Checking a proposed bound for the transverse-field Ising model on a bow tie

Each site has a spin ½ with Pauli matrices X, Y, Z, and a string is a product of these. A bound on the lowest eigenvalue E₀ is claimed by adding the numbered lines. Is the proof sound, and is the claim true?
  (a) H = −Z₁Z₂ − Z₁Z₃ − Z₂Z₃ − Z₃Z₄ − Z₃Z₅ − Z₄Z₅ − X₁ − X₂ − X₃ − X₄ − X₅
    (1) −X₁ − Z₁Z₂ ≥ −√2, as these anticommute
    (2) −X₂ − Z₂Z₃ ≥ −√2, as these anticommute
    (3) −X₃ − Z₁Z₃ ≥ −√2, as these anticommute
    (4) −X₄ − Z₃Z₄ ≥ −√2, as these anticommute
    (5) −X₅ − Z₃Z₅ ≥ −√2, as these anticommute
    (6) −Z₄Z₅ ≥ −1
    Claim: E₀ ≥ −1 − 5√2
  (b) H = −Z₁Z₂ − Z₁Z₃ − Z₂Z₃ − Z₃Z₄ − Z₃Z₅ − Z₄Z₅ − 2X₁ − 2X₂ − 2X₃ − 2X₄ − 2X₅
    (1) −Z₃Z₄ − Z₃Z₅ − Z₄Z₅ ≥ −1, as the strings commute, and their product keeps the three terms from all being negative
    (2) −2X₁ − Z₁Z₂ ≥ −√5, as these anticommute
    (3) −2X₂ − Z₂Z₃ ≥ −√5, as these anticommute
    (4) −2X₃ − Z₁Z₃ ≥ −√5, as these anticommute
    (5) −2X₄ ≥ −2
    (6) −2X₅ ≥ −2
    Claim: E₀ ≥ −5 − 3√5
  (c) H = −Z₁Z₂ − 4Z₁Z₃ − 4Z₂Z₃ − 4Z₃Z₄ − 4Z₃Z₅ − Z₄Z₅ − 5X₁ − 5X₂ − X₃ − 5X₄ − 5X₅
    (1) −5X₁ − 4Z₁Z₃ ≥ −5, as when one string is ±1 the rest have mean 0
    (2) −5X₂ − 4Z₂Z₃ ≥ −√41, as these anticommute
    (3) −Z₁Z₂ ≥ −1
    (4) −X₃ ≥ −1
    (5) −5X₄ − 4Z₃Z₄ ≥ −5, as when one string is ±1 the rest have mean 0
    (6) −5X₅ − 4Z₃Z₅ ≥ −5, as when one string is ±1 the rest have mean 0
    (7) −Z₄Z₅ ≥ −1
    Claim: E₀ ≥ −18 − √41

Proved bounds are rounded outwards (lower ones down, upper ones up). Percentages come from the rounded numbers as printed.

(a) Line by line:
(1) (−X₁ − Z₁Z₂)² = 2, so the minimum is −√2.
(2) (−X₂ − Z₂Z₃)² = 2, so the minimum is −√2.
(3) (−X₃ − Z₁Z₃)² = 2, so the minimum is −√2.
(4) (−X₄ − Z₃Z₄)² = 2, so the minimum is −√2.
(5) (−X₅ − Z₃Z₅)² = 2, so the minimum is −√2.
(6) (−Z₄Z₅)² = 1, so the minimum is −1.
The left sides add up to H. So the proof is sound, and E₀ ≥ −1 − 5√2 ≥ −8.0711.

For an upper bound, take these blocks side by side (unnormalized, with Z = 1 on ↑):
  |↑↑⟩ + 2|↑↓⟩ + 2|↓↑⟩ + 7|↓↓⟩ on sites 1 and 2, with ⟨X₁⟩ = ⟨X₂⟩ = 16/29, ⟨Z₁⟩ = ⟨Z₂⟩ = −24/29, ⟨Z₁Z₂⟩ = 21/29
  |↑⟩ + 6|↓⟩ on site 3, with ⟨X₃⟩ = 12/37, ⟨Z₃⟩ = −35/37
  |↑↑⟩ + 2|↑↓⟩ + 2|↓↑⟩ + 7|↓↓⟩ on sites 4 and 5, with ⟨X₄⟩ = ⟨X₅⟩ = 16/29, ⟨Z₄⟩ = ⟨Z₅⟩ = −24/29, ⟨Z₄Z₅⟩ = 21/29
A term's mean is the product of its parts' means in the blocks. This gives ⟨H⟩ = −21/29 − (−24/29)·(−35/37) − (−24/29)·(−35/37) − (−35/37)·(−24/29) − (−35/37)·(−24/29) − 21/29 − 16/29 − 16/29 − 12/37 − 16/29 − 16/29 = −7630/1073 ≤ −7.1109.

Hence −8.0711 ≤ E₀ ≤ −7.1109, a gap of 14% of the trial energy's depth below the spectrum's mean (at 0). Numerically (uncertified) E₀ ≈ −7.2301, so the lower bound has 88% of the slack.

(b) Line by line:
(1) (−Z₃Z₄)(−Z₃Z₅) = Z₄Z₅, so when the first two terms are negative the third is negative too. The least value is −3, not −1.
(2) (−2X₁ − Z₁Z₂)² = 5, so the minimum is −√5.
(3) (−2X₂ − Z₂Z₃)² = 5, so the minimum is −√5.
(4) (−2X₃ − Z₁Z₃)² = 5, so the minimum is −√5.
(5) (−2X₄)² = 4, so the minimum is −2.
(6) (−2X₅)² = 4, so the minimum is −2.
The left sides add up to H. With line (1) corrected, the argument proves only E₀ ≥ −3 − √5 − √5 − √5 − 2 − 2 = −7 − 3√5 ≥ −13.7083, against the claimed −5 − 3√5 ≈ −11.7082.

For an upper bound, take these blocks side by side:
  2|↑↑⟩ + 2|↑↓⟩ + 2|↓↑⟩ + 3|↓↓⟩ on sites 1 and 2, with ⟨X₁⟩ = ⟨X₂⟩ = 20/21, ⟨Z₁⟩ = ⟨Z₂⟩ = −5/21, ⟨Z₁Z₂⟩ = 5/21
  5|↑↑↑⟩ + 3|↑↑↓⟩ + 3|↑↓↑⟩ + 3|↑↓↓⟩ + 4|↓↑↑⟩ + 4|↓↑↓⟩ + 4|↓↓↑⟩ + 7|↓↓↓⟩ on sites 3, 4 and 5, with ⟨X₃⟩ = 130/149, ⟨Z₃⟩ = −45/149, ⟨X₄⟩ = ⟨X₅⟩ = 136/149, ⟨Z₃Z₄⟩ = ⟨Z₃Z₅⟩ = ⟨Z₄Z₅⟩ = 49/149
This gives ⟨H⟩ = −5/21 − (−5/21)·(−45/149) − (−5/21)·(−45/149) − 49/149 − 49/149 − 49/149 − 2·(20/21) − 2·(20/21) − 2·(130/149) − 2·(136/149) − 2·(136/149) ≤ −10.5739. That does not contradict the claim.

On any set of mutually anticommuting strings P, Σ⟨P⟩² ≤ 1, because the operator Σ⟨P⟩P has the mean Σ⟨P⟩² and squares to that same number. These inequalities can be added with weights. The weighted sets
  4 × {Z₁Z₂, X₁}
  1 × {Z₁Z₂, X₂}
  2 × {Z₁Z₃, X₁}
  3 × {Z₁Z₃, X₃}
  5 × {Z₂Z₃, X₂}
  3 × {Z₃Z₄, X₃}
  2 × {Z₃Z₄, X₄}
  5 × {Z₃Z₅, X₅}
  4 × {Z₄Z₅, X₄}
  1 × {Z₄Z₅, X₅}
add up to 5⟨Z₁Z₂⟩² + 5⟨Z₁Z₃⟩² + 5⟨Z₂Z₃⟩² + 5⟨Z₃Z₄⟩² + 5⟨Z₃Z₅⟩² + 5⟨Z₄Z₅⟩² + 6⟨X₁⟩² + 6⟨X₂⟩² + 6⟨X₃⟩² + 6⟨X₄⟩² + 6⟨X₅⟩² ≤ 30. By Cauchy–Schwarz, with each squared coupling divided by its coefficient in that sum,
  ⟨H⟩² ≤ 30·(1/5 + 1/5 + 1/5 + 1/5 + 1/5 + 1/5 + 4/6 + 4/6 + 4/6 + 4/6 + 4/6) = 136,
so E₀ ≥ −2√34 ≥ −11.6620. The claim is true, though its proof was not sound.

Hence −11.6620 ≤ E₀ ≤ −10.5739, a gap of 10% of the trial energy's depth below the spectrum's mean (at 0). Numerically E₀ ≈ −10.9645, so the lower bound has 64% of the slack.

(c) Line by line:
(1) (−5X₁ − 4Z₁Z₃)² = 41, so the minimum is −√41, not −5. It is reached where no one string is ±1.
(2) (−5X₂ − 4Z₂Z₃)² = 41, so the minimum is −√41.
(3) (−Z₁Z₂)² = 1, so the minimum is −1.
(4) (−X₃)² = 1, so the minimum is −1.
(5) (−5X₄ − 4Z₃Z₄)² = 41, so the minimum is −√41, not −5. It is reached where no one string is ±1.
(6) (−5X₅ − 4Z₃Z₅)² = 41, so the minimum is −√41, not −5. It is reached where no one string is ±1.
(7) (−Z₄Z₅)² = 1, so the minimum is −1.
The left sides add up to H. With lines (1), (5) and (6) corrected, the argument proves only E₀ ≥ −√41 − √41 − 1 − 1 − √41 − √41 − 1 = −3 − 4√41 ≥ −28.6125, against the claimed −18 − √41 ≈ −24.4031.

For an upper bound, start from the state with X₁ = X₂ = X₃ = X₄ = X₅ = 1. With c = cos θ and s = sin θ, U = exp(iθG/2) has U†PU = cP + i·sPG if P anticommutes with G. Apply U in turn for
  G = Y₁Z₃, c₁ = 4/5, s₁ = 3/5
  G = Y₂Z₃, c₂ = 4/5, s₂ = 3/5
  G = Z₃Y₄, c₃ = 4/5, s₃ = 3/5
  G = Z₃Y₅, c₄ = 4/5, s₄ = 3/5
Only products of the fixed strings have nonzero means in the starting state, so ⟨Z₁Z₂⟩ = s₁s₂ = 9/25, ⟨Z₁Z₃⟩ = s₁ = 3/5, ⟨Z₂Z₃⟩ = s₂ = 3/5, ⟨Z₃Z₄⟩ = s₃ = 3/5, ⟨Z₃Z₅⟩ = s₄ = 3/5, ⟨Z₄Z₅⟩ = s₃s₄ = 9/25, ⟨X₁⟩ = c₁ = 4/5, ⟨X₂⟩ = c₂ = 4/5, ⟨X₃⟩ = c₁c₂c₃c₄ = 256/625, ⟨X₄⟩ = c₃ = 4/5, ⟨X₅⟩ = c₄ = 4/5. This gives ⟨H⟩ = −9/25 − 4·(3/5) − 4·(3/5) − 4·(3/5) − 4·(3/5) − 9/25 − 5·(4/5) − 5·(4/5) − 256/625 − 5·(4/5) − 5·(4/5) = −26.7296. That is below the claimed bound, so the claim is false.

Hence −28.6125 ≤ E₀ ≤ −26.7296, a gap of 7.0% of the trial energy's depth below the spectrum's mean (at 0). Numerically E₀ ≈ −26.8441, so the lower bound has 94% of the slack.